A sum of squares for the transverse-field Ising model on a cube

Each site has a spin ½ with Pauli matrices X, Y, Z, and a string is a product of these. Enclose the lowest eigenvalue E₀ of
  (a) H = 2Z₁Z₂ + 2Z₁Z₄ + 2Z₁Z₅ + 2Z₂Z₃ + 2Z₂Z₆ + 2Z₃Z₄ + 2Z₃Z₇ + 2Z₄Z₈ + 2Z₅Z₆ + 2Z₅Z₈ + 2Z₆Z₇ + 2Z₇Z₈ − 5X₁ − 5X₂ − 5X₃ − 5X₄ − 5X₅ − 5X₆ − 5X₇ − 5X₈
  (b) H = Z₁Z₂ + Z₁Z₄ + Z₁Z₅ + Z₂Z₃ + Z₂Z₆ + Z₃Z₄ + Z₃Z₇ + Z₄Z₈ + Z₅Z₆ + Z₅Z₈ + Z₆Z₇ + Z₇Z₈ − 3X₁ − 3X₂ − 3X₃ − 3X₄ − 3X₅ − 3X₆ − 3X₇ − 3X₈
  (c) H = −Z₁Z₂ − Z₁Z₄ − Z₁Z₅ − Z₂Z₃ − Z₂Z₆ − Z₃Z₄ − Z₃Z₇ − Z₄Z₈ − Z₅Z₆ − Z₅Z₈ − Z₆Z₇ − Z₇Z₈ − 2X₁ − 5X₂ − 2X₃ − 5X₄ − 5X₅ − 2X₆ − 5X₇ − 2X₈

Bounds are rounded outwards (lower ones down, upper ones up). Unless stated otherwise, percentages come from the rounded numbers as printed.

(a) Giving each term its own lowest eigenvalue, E₀ ≥ −64. The aim is to write the energy as a constant plus squares A†A, whose means cannot be negative. H is unchanged by the site permutations (1 2 3 7 8 5)(4 6), (1 3)(5 7) and (1 6)(4 7). Average the ground state over the group that these generate, and write ≃ between operators that then have equal means. Then H ≃ 24Z₁Z₂ − 40X₁. In A†A, two strings with real coefficients leave a cross term only if they commute, and a relative factor i reverses that. Take
  A₁ = Z₂ − 2Z₃ − 2Z₆ − 8Z₇ − Z₈ + 7iY₇
    A₁†A₁ = 123 − 4Z₂Z₃ − 4Z₂Z₆ − 16Z₂Z₇ − 2Z₂Z₈ + 8Z₃Z₆ + 32Z₃Z₇ + 4Z₃Z₈ + 32Z₆Z₇ + 4Z₆Z₈ + 16Z₇Z₈ − 112X₇ ≃ 123 + 72Z₁Z₂ − 2Z₁Z₇ − 112X₁
Let W = A₁†A₁, and compare it with the energy term by term:
operator | coefficient in W | in 3H
Z₁Z₂ | 72 | 72
X₁ | −112 | −120
Z₁Z₇ | −2 | 0
1 | 123 | 0
So 3H ≃ W − 123 − 8X₁ + 2Z₁Z₇. As ⟨W⟩ ≥ 0 and no string's mean exceeds 1 in size, E₀ ≥ (−123 − 8 − 2)/3 = −133/3 ≥ −44.3334.

For an upper bound, take these blocks side by side (unnormalized, with Z = 1 on ↑):
  |↑⟩ + 2|↓⟩ on site 1, with ⟨X₁⟩ = 4/5, ⟨Z₁⟩ = −3/5
  3|↑↑⟩ + 6|↑↓⟩ + 2|↓↑⟩ + 3|↓↓⟩ on sites 2 and 6, with ⟨X₂⟩ = ⟨X₆⟩ = 24/29, ⟨Z₂⟩ = 16/29, ⟨Z₆⟩ = −16/29, ⟨Z₂Z₆⟩ = −11/29
  3|↑↑⟩ + 2|↑↓⟩ + 6|↓↑⟩ + 3|↓↓⟩ on sites 3 and 4, with ⟨X₃⟩ = ⟨X₄⟩ = 24/29, ⟨Z₃⟩ = −16/29, ⟨Z₄⟩ = 16/29, ⟨Z₃Z₄⟩ = −11/29
  3|↑↑⟩ + 6|↑↓⟩ + 2|↓↑⟩ + 3|↓↓⟩ on sites 5 and 8, with ⟨X₅⟩ = ⟨X₈⟩ = 24/29, ⟨Z₅⟩ = 16/29, ⟨Z₈⟩ = −16/29, ⟨Z₅Z₈⟩ = −11/29
  2|↑⟩ + |↓⟩ on site 7, with ⟨X₇⟩ = 4/5, ⟨Z₇⟩ = 3/5
A term's mean is the product of its parts' means in the blocks. This gives ⟨H⟩ = 2·(−3/5)·(16/29) + 2·(−3/5)·(16/29) + 2·(−3/5)·(16/29) + 2·(16/29)·(−16/29) + 2·(−11/29) + 2·(−11/29) + 2·(−16/29)·(3/5) + 2·(16/29)·(−16/29) + 2·(16/29)·(−16/29) + 2·(−11/29) + 2·(−16/29)·(3/5) + 2·(3/5)·(−16/29) − 5·(4/5) − 5·(24/29) − 5·(24/29) − 5·(24/29) − 5·(24/29) − 5·(24/29) − 5·(4/5) − 5·(24/29) ≤ −40.9022.

Hence −44.3334 ≤ E₀ ≤ −40.9022, a gap of 8.4% of the trial energy's depth below the spectrum's mean (at 0). Numerically (uncertified) E₀ ≈ −42.8359, so the upper bound has 56% of the slack.

(b) Term by term, E₀ ≥ −36. Average as before. Then H ≃ 12Z₁Z₂ − 24X₁. Take
  A₁ = 2Z₁ − Z₄ + 8Z₅ + Z₆ + 2Z₈ − 8iY₅
    A₁†A₁ = 138 − 4Z₁Z₄ + 32Z₁Z₅ + 4Z₁Z₆ + 8Z₁Z₈ − 16Z₄Z₅ − 2Z₄Z₆ − 4Z₄Z₈ + 16Z₅Z₆ + 32Z₅Z₈ − 128X₅ + 4Z₆Z₈ ≃ 138 + 72Z₁Z₂ − 2Z₁Z₇ − 128X₁
Let W = A₁†A₁:
operator | in W | in 6H
Z₁Z₂ | 72 | 72
X₁ | −128 | −144
Z₁Z₇ | −2 | 0
1 | 138 | 0
So 6H ≃ W − 138 − 16X₁ + 2Z₁Z₇. Thus E₀ ≥ (−138 − 16 − 2)/6 = −26.

For an upper bound, take these blocks side by side:
  4|↑↑⟩ + 5|↑↓⟩ + 5|↓↑⟩ + 4|↓↓⟩ on sites 1 and 2, with ⟨X₁⟩ = ⟨X₂⟩ = 40/41, ⟨Z₁⟩ = ⟨Z₂⟩ = 0, ⟨Z₁Z₂⟩ = −9/41
  4|↑↑⟩ + 5|↑↓⟩ + 5|↓↑⟩ + 4|↓↓⟩ on sites 3 and 4, with ⟨X₃⟩ = ⟨X₄⟩ = 40/41, ⟨Z₃⟩ = ⟨Z₄⟩ = 0, ⟨Z₃Z₄⟩ = −9/41
  4|↑↑⟩ + 5|↑↓⟩ + 5|↓↑⟩ + 4|↓↓⟩ on sites 5 and 8, with ⟨X₅⟩ = ⟨X₈⟩ = 40/41, ⟨Z₅⟩ = ⟨Z₈⟩ = 0, ⟨Z₅Z₈⟩ = −9/41
  4|↑↑⟩ + 5|↑↓⟩ + 5|↓↑⟩ + 4|↓↓⟩ on sites 6 and 7, with ⟨X₆⟩ = ⟨X₇⟩ = 40/41, ⟨Z₆⟩ = ⟨Z₇⟩ = 0, ⟨Z₆Z₇⟩ = −9/41
This gives ⟨H⟩ = −9/41 − 9/41 − 9/41 − 9/41 − 3·(40/41) − 3·(40/41) − 3·(40/41) − 3·(40/41) − 3·(40/41) − 3·(40/41) − 3·(40/41) − 3·(40/41) = −996/41 ≤ −24.2926.

Hence −26 ≤ E₀ ≤ −24.2926, a gap of 7.0% of the trial energy's depth below the spectrum's mean (at 0). Numerically E₀ ≈ −25.1148, so the lower bound has 52% of the slack.

(c) Term by term, E₀ ≥ −40. H is unchanged by the site permutations (1 3 6 8)(2 7 5 4) and (1 3)(5 7). Average the ground state over the group that these generate, and write ≃ between operators that then have equal means. Then H ≃ −12Z₁Z₂ − 8X₁ − 20X₂. Take
  A₁ = 8 − 2Z₆Z₇ − 7X₆ − 2iY₂Z₆ − 2iY₅Z₆ + iZ₆Y₇ − Z₃Z₆ − Z₆Z₈
    A₁†A₁ = 128 − 32Z₆Z₇ − 112X₆ − 16Z₃Z₆ − 16Z₆Z₈ − 4X₇ + 4Z₃Z₇ + 4Z₇Z₈ + 28Y₂Y₆ + 28Y₅Y₆ − 14Y₆Y₇ + 8Y₂Y₅ − 4Y₂Y₇ − 4Y₅Y₇ + 2Z₃Z₈ ≃ 128 − 24Z₁Z₂ − 112X₁ − 30Z₁Z₃ − 4X₂ + 42Y₁Y₂
  A₂ = Z₁ − 7Z₄ + Z₃ + 2Z₈ + 7iY₄ − iY₈
    A₂†A₂ = 105 − 14Z₁Z₄ + 2Z₁Z₃ + 4Z₁Z₈ − 14Z₃Z₄ − 28Z₄Z₈ − 98X₄ + 4Z₃Z₈ − 4X₈ − 14Y₄Y₈ ≃ 105 − 56Z₁Z₂ + 10Z₁Z₃ − 98X₂ − 4X₁ − 14Y₁Y₂
Let W = A₁†A₁ + 3A₂†A₂:
operator | in W | in 16H
Z₁Z₂ | −24 + 3·(−56) = −192 | −192
X₁ | −112 + 3·(−4) = −124 | −128
X₂ | −4 + 3·(−98) = −298 | −320
Z₁Z₃ | −30 + 3·10 = 0 | 0
Y₁Y₂ | 42 + 3·(−14) = 0 | 0
1 | 128 + 3·105 = 443 | 0
So 16H ≃ W − 443 − 4X₁ − 22X₂. Thus E₀ ≥ (−443 − 4 − 22)/16 = −469/16 = −29.3125.

For an upper bound, take these blocks side by side:
  4|↑↑↑⟩ + 3|↑↑↓⟩ + 3|↑↓↑⟩ + 3|↑↓↓⟩ + 3|↓↑↑⟩ + 3|↓↑↓⟩ + 3|↓↓↑⟩ + 4|↓↓↓⟩ on sites 1, 5 and 6, with ⟨X₁⟩ = ⟨X₅⟩ = ⟨X₆⟩ = 42/43, ⟨Z₁⟩ = ⟨Z₅⟩ = ⟨Z₆⟩ = 0, ⟨Z₁Z₅⟩ = ⟨Z₅Z₆⟩ = 7/43
  7|↑↑↑⟩ + 6|↑↑↓⟩ + 5|↑↓↑⟩ + 6|↑↓↓⟩ + 6|↓↑↑⟩ + 5|↓↑↓⟩ + 6|↓↓↑⟩ + 7|↓↓↓⟩ on sites 2, 3 and 7, with ⟨X₂⟩ = ⟨X₇⟩ = 72/73, ⟨Z₂⟩ = ⟨Z₃⟩ = ⟨Z₇⟩ = 0, ⟨X₃⟩ = 71/73, ⟨Z₂Z₃⟩ = ⟨Z₃Z₇⟩ = 12/73
  |↑↑⟩ + |↑↓⟩ + |↓↑⟩ + |↓↓⟩ on sites 4 and 8, with ⟨X₄⟩ = ⟨X₈⟩ = 1, ⟨Z₄⟩ = ⟨Z₈⟩ = ⟨Z₄Z₈⟩ = 0
This gives ⟨H⟩ = −7/43 − 12/73 − 12/73 − 7/43 − 2·(42/43) − 5·(72/73) − 2·(71/73) − 5 − 5·(42/43) − 2·(42/43) − 5·(72/73) − 2 ≤ −28.2532.

Hence −29.3125 ≤ E₀ ≤ −28.2532, a gap of 3.7% of the trial energy's depth below the spectrum's mean (at 0). Numerically E₀ ≈ −28.9470, so the upper bound has 65% of the slack. Of the unrounded lower bound's slack in the ground state, in shares rounded to add up, the squares in turn hold 68%, 14%, and the leftover terms 18%.